An acceptor in a spherical valence band under uniaxial strain

The Luttinger parameters are γ₁ = 1 and γ₂ = γ₃ = 0.35. With spin-3/2 matrices J, in effective atomic units, H = 0.9375p² − 0.35(p·J)² − 0.05J_z² − 1/r. Enclose E, the lowest level with F_z = L_z + J_z = 3/2 and even parity, in the 3D continuum.

Bounds are rounded outwards (lower ones down, upper ones up). Gaps and percentages come from the printed numbers.

The bands' inverse masses are 0.3 and 1.7. At p = 0 the states J_z = 3/2, 1/2, −1/2, −3/2 have energies −0.1125, −0.0125, −0.0125 and −0.1125, so the lowest edge is E₀ = −0.1125. The kinetic energy is ½p·Gp for a 12×12 matrix G, whose symmetric choice has eigenvalues −0.4 (×4), 1.35 (×6) and 2.75 (×2). The momenta commute, so 0.7iε_abc J_c can be added to G_ab for free, which makes them 0.3 (×10) and 4.5 (×2).

The kinetic energy is at least 0.15p², and the sector's lowest Coulomb level has n = 1, so E ≥ −1/(2·0.3·1²) − 0.1125 ≥ −1.7792. From above, the trial function e^(−λr) with nℓ, m, spin = 1s, 0, 3/2 has ⟨H⟩ = 0.5λ² − λ − 0.1125, and λ = 1 gives E ≤ −0.6125.

To prove E ≥ ε, show that H − ε has no negative eigenvalue. For a share t of the kinetic energy, write H − ε = [t(p² + λ²)/2 − 1/r] + W. The bracket is diagonal in the Sturmians, which are Coulomb functions with the common exponent λ and ⟨1/r⟩ = 1. Its entries are tλn − 1, with n = radial nodes + ℓ + 1, so only the first few are negative. W is a sum of squares ‖Xψ‖². Projecting each Xψ on a few Sturmians can only lower it, and leaves a finite matrix (Bazley–Fox).

Take t = 0.29, λ = 2.65 and ε = −1.1308, so that W = ½p·(G − 0.29)p + diag(0.0000375, 0.1000375, 0.1000375, 0.0000375). Drop the last term, which is positive. Let c₁ to c₁₀ be ψ's coefficients on (nℓ, m, spin) = (1s, 0, 3/2), (2s, 0, 3/2), (3s, 0, 3/2), (3d, 2, −1/2), (3d, 1, 1/2), (3d, 0, 3/2), (4s, 0, 3/2), (4d, 2, −1/2), (4d, 1, 1/2), (4d, 0, 3/2). The bracket is nonnegative on all others, and on these it gives
  −0.2315c₁² + 0.537c₂² + 1.3055c₃² + 1.3055c₄² + 1.3055c₅² + 1.3055c₆² + 2.074c₇² + 2.074c₈² + 2.074c₉² + 2.074c₁₀².
Projected on n ≤ 3, the term in p·(G − t)p adds
  0.8467(c₁ + (√2/3)c₂ − (√3/3)c₃ + 1.138c₄ − 1.138c₅ + (70√6/213)c₆ − (1/3)c₇ + 0.4648c₈ − 0.4648c₉ + 0.3286c₁₀)²
  + 0.9408(c₂ − (√2/2)c₇ + (70/71)c₈ − (70/71)c₉ + (35√2/71)c₁₀)²
  + 0.03158(c₄ − (70/141)c₅ + (35√2/141)c₆ + (√6/6)c₈ − 0.2027c₉ + 0.1433c₁₀)²
  + 0.02379(c₅ − 0.2346c₆ + (√6/6)c₉ − 0.09577c₁₀)²
  + 0.01854(c₆ + (√6/6)c₁₀)²
  + 0.02631(c₈ − (70/141)c₉ + (35√2/141)c₁₀)²
  + 0.01983(c₉ − 0.2346c₁₀)²
  + 0.01545(c₁₀)².
The sum has the diagonal 0.615, 1.67, 1.59, 2.43, 2.43, 1.88, 2.64, 3.20, 3.20, 2.65. Eliminating c₁₀ down to c₁ gives the pivots 2.65, 2.97, 2.71, 2.32, 1.82, 2.05, 1.79, 1.40, 0.957, 0.019. With no negative pivots, E ≥ −1.1308.

Now every square is projected on n ≤ N + 1 and ℓ ≤ max ℓ + 1. The upper bound is Rayleigh–Ritz's on n ≤ N, with its own λ, and both are checked in interval arithmetic.
N | max ℓ | functions | λ | t | lower | upper | gap/binding | seconds, given λ
1 | 0 | 1 | 2.6 | 0.29 | −1.112 | −0.61 | 0.55 | 0.1
2 | 1 | 2 | 2.5 | 0.298 | −1.076 | −0.61 | 0.51 | 0.1
3 | 2 | 6 | 2.5 | 0.296 | −1.040 | −0.995 | 0.049 | 0.08
5 | 4 | 18 | 2.5 | 0.29 | −1.0304 | −1.0187 | 0.013 | 0.09
7 | 5 | 34 | 2.5 | 0.29 | −1.0270 | −1.0221 | 0.0054 | 0.09
10 | 6 | 74 | 2.5 | 0.29 | −1.0252 | −1.02343 | 0.0019 | 0.1
14 | 7 | 122 | 2.5 | 0.29 | −1.02442 | −1.02376 | 7.2e-4 | 0.1
20 | 8 | 242 | 2.5 | 0.29 | −1.02409 | −1.023858 | 2.5e-4 | 0.3
28 | 10 | 442 | 2.5 | 0.29 | −1.023960 | −1.023872 | 9.7e-5 | 0.6
36 | 12 | 698 | 2.5 | 0.29 | −1.023918 | −1.023875 | 4.7e-5 | 2
The binding energy obeys 0.911375 ≤ E₀ − E ≤ 0.911418, and relative gaps use its lower end. The earlier lower bounds fall short of the best upper one by 83% (heaviest mass) and 12% (the worked projection).

Keeping only the lowest angular momenta, at N = 20 and the same λ, with t searched afresh:
max ℓ | its weight in ψ at N = 36 (uncertified) | lower | upper
0 | 0.7884 | −1.044 | −0.61
2 | 0.2115 | −1.02409 | −1.02380
4 | 2.4e-5 | −1.02409 | −1.023858
6 | 2.3e-9 | −1.02409 | −1.023858

The best Ritz function's moments (uncertified), with the first trial's in brackets, are ⟨1/r⟩ ≈ 1.86 (1.00), ⟨r⟩ ≈ 0.872 (1.50), ⟨p²⟩ ≈ 5.12 (1.00), ⟨J_z⟩ ≈ 1.26 (1.50) and ⟨J_z²⟩ ≈ 1.92 (2.25).

Other levels, bounded the same way:
sector | level | lower | upper | level − E ≥ | ≤
F_z = 1/2, even | 1 | −0.95965 | −0.95952 | 0.06422 | 0.06440
F_z = 3/2, odd | 1 | −0.46264 | −0.46262 | 0.56123 | 0.56130
F_z = 1/2, odd | 1 | −0.43984 | −0.43982 | 0.58403 | 0.58410

Varying the coefficient of J_z²:
coefficient of J_z² | E₀ | binding at least | at most
0 | 0 | 0.92847 | 0.92857
−0.025 | −0.05625 | 0.91974 | 0.91983
−0.05 | −0.1125 | 0.91137 | 0.91142
−0.1 | −0.225 | 0.89565 | 0.89576
−0.2 | −0.45 | 0.86782 | 0.86793